Two-sided bounds on the ionization energies of chlorocarbene

Chlorocarbene, HCCl, lies in the yz plane, with z pointing from C to Cl and H on the +y side. It has C–H = 1.12 Å, C–Cl = 1.71 Å and ∠HCCl = 102°. Ĥ is the Coulomb Hamiltonian of 12 electrons (12 more are frozen) in 9 orbitals: 6a′² 7a′² 8a′² 9a′² 2a″² 10a′² of Hartree–Fock (RHF) in cc-pVDZ, and the 3 virtual combinations closest to the STO-3G space. Its rounded integrals define a finite-basis problem, not the continuum one. Energies are in eV, with totals counted from E(RHF) = −497.827 Eh. The Fock levels are 6a′ −31.94 (76% on Cl), 7a′ −23.02 (46% on C), 8a′ −16.38 (48% on Cl), 9a′ −14.02 (70% on Cl), 2a″ −13.83 (91% on Cl), 10a′ −10.50 (60% on C), 3a″ 3.69 (91% on C), 11a′ 10.08 (61% on C) and 12a′ 15.34 (53% on H). Percentages are uncertified weights of orbitals on atoms and, below, of vectors in excitations i → a of the RHF determinant (only the largest are listed).

ψ is the lowest of 1316 ¹A′ states (in Cs). Bound the vertical ionization energies I₁ ≤ I₂ ≤ …, counted within each symmetry, to ²A′ and ²A″ states of HCCl⁺ in the same orbitals, with trial spaces of up to n + 1 holes and n particles (1h, 2h1p, …) and sharp floors under higher levels. Bounds are rounded outwards. Widths are taken from the printed bounds; other table entries, intermediate steps and diagnostics use unrounded values.

As exceptions, the intervals for I + ε and comparisons between bounds come from the printed numbers. In the tables, the Ritz value θ₁ is an upper bound, and so is rounded up.

A converged Temple bound fixes ψ's energy at −1.8037. Counted from there, Ritz values θ_j are upper bounds on I_j. Let W be the Gram matrix of their residuals, with W₁₁ = σ₁². Let β_m be level m + 1, rounded down after an untimed diagonalization and proved by a Cholesky factorization, so that I_(m+1) ≥ β_m. If θ_m < β_m, the eigenvalues of the m×m matrix θ_j δ_jk − W_jk/√((β_m − θ_j)(β_m − θ_k)) are lower bounds on I₁ to I_m (Lehmann; Temple for m = 1).

²A′ has 3080 states, beginning with 84% 10a′ hole, 72% 9a′ hole, 46% 2a″ 10a′ → 3a″ and 56% 8a′ hole, and β₁ = 12.95, β₂ = 14.86 and β₃ = 15.81. The bare 10a′ hole has θ = 10.504 + 1.804, and 36% of its variance is from 2h1p terms; its largest part is 7.0% 8a′ 9a′ → 11a′. At 3h2p, θ₁ = 9.511, θ₂ = 13.183, W₁₁ = 8.867, W₂₂ = 11.50 and |W₁₂| = 1.834. Temple gives I₁ ≥ 9.511 − 8.867/(12.95 − 9.511) ≈ 6.93. For m = 2 the diagonal is 9.511 − 8.867/5.349 = 7.85 and 13.183 − 11.50/1.677 = 6.33, and the coupling 1.834/√(5.349×1.677) = 0.612, so I₁ ≥ 6.11 and I₂ ≥ 8.06.
space | size | ms | θ₁ | σ₁ | I₁ ≥ (m = 1) | I₁ ≥ (m = 2) | I₁ ≥ (m = 3) | I₂ without β₁
1h | 5 | 26 | 12.31 | 9.62 | −132 | – | – | ≤ 15.83
2h1p | 67 | 25 | 10.82 | 7.57 | −16.07 | −138 | – | [−3.29, 14.50]
3h2p | 422 | 35 | 9.52 | 2.98 | 6.93 | 6.11 | −15.19 | [8.37, 13.19]
4h3p | 1322 | 280 | 9.40 | 1.63 | 8.64 | 8.90 | 8.92 | [11.75, 13.01]
5h4p | 2411 | 2200 | 9.363 | 0.354 | 9.327 | 9.339 | 9.342 | [12.869, 12.961]
6h5p | 2965 | 4600 | 9.3612 | 0.145 | 9.3553 | 9.3573 | 9.3579 | [12.945, 12.959]
At 6h5p, m = 3 is 1.8 times as tight as Temple. At 3h2p, m = 3 is 9.5 times looser than Temple.

²A″ has 2968 states, beginning with 83% 10a′² → 3a″, 89% 2a″ hole, 74% 9a′ 10a′ → 3a″ and 71% 9a′ 10a′ → 3a″, and β₁ = 13.41, β₂ = 14.95 and β₃ = 16.18. The bare 2a″ hole has θ = 13.828 + 1.804, and 20% of its variance is from 2h1p terms; its largest part is 6.1% 7a′ 8a′ 2a″ → 12a′². At 4h3p, Temple gives I₁ ≥ 11.611 − 1.788²/(13.41 − 11.611) ≈ 9.83.
space | size | ms | θ₁ | σ₁ | I₁ ≥ (m = 1) | I₁ ≥ (m = 2) | I₁ ≥ (m = 3) | I₂ without β₁
1h | 1 | 9 | 15.64 | 8.61 | – | – | – | –
2h1p | 47 | 27 | 13.41 | 8.33 | −9253 | −649 | – | [−31.47, 14.88]
3h2p | 382 | 38 | 12.33 | 5.88 | −19.49 | −0.91 | −45.17 | [8.63, 13.55]
4h3p | 1282 | 260 | 11.62 | 1.79 | 9.83 | 10.65 | 10.87 | [12.17, 13.47]
5h4p | 2335 | 2300 | 11.58 | 0.725 | 11.28 | 11.41 | 11.45 | [13.365, 13.420]
6h5p | 2873 | 5000 | 11.5674 | 0.165 | 11.5526 | 11.5593 | 11.5614 | [13.407, 13.419]
At 6h5p, m = 3 is 2.5 times as tight as Temple.

The best bounds, including those from β, compare with Koopmans' theorem (ε is the Fock level, as rounded) as follows, for the distinct tabulated levels enclosed to within 2 eV:
state | largest part | I | width/I | Koopmans' −ε | I + ε
1 ²A′ | 84% 10a′ hole | [9.3579, 9.3612] | 0.035% | 10.50 | [−1.1421, −1.1388]
1 ²A″ | 83% 10a′² → 3a″ | [11.5614, 11.5674] | 0.052% | – | –
2 ²A′ | 72% 9a′ hole | [12.95, 12.959] | 0.069% | 14.02 | [−1.070, −1.061]
2 ²A″ | 89% 2a″ hole | [13.41, 13.419] | 0.067% | 13.83 | [−0.420, −0.411]

So 2 ²A′ lies at least 0.451 eV below 2 ²A″, against Koopmans' order.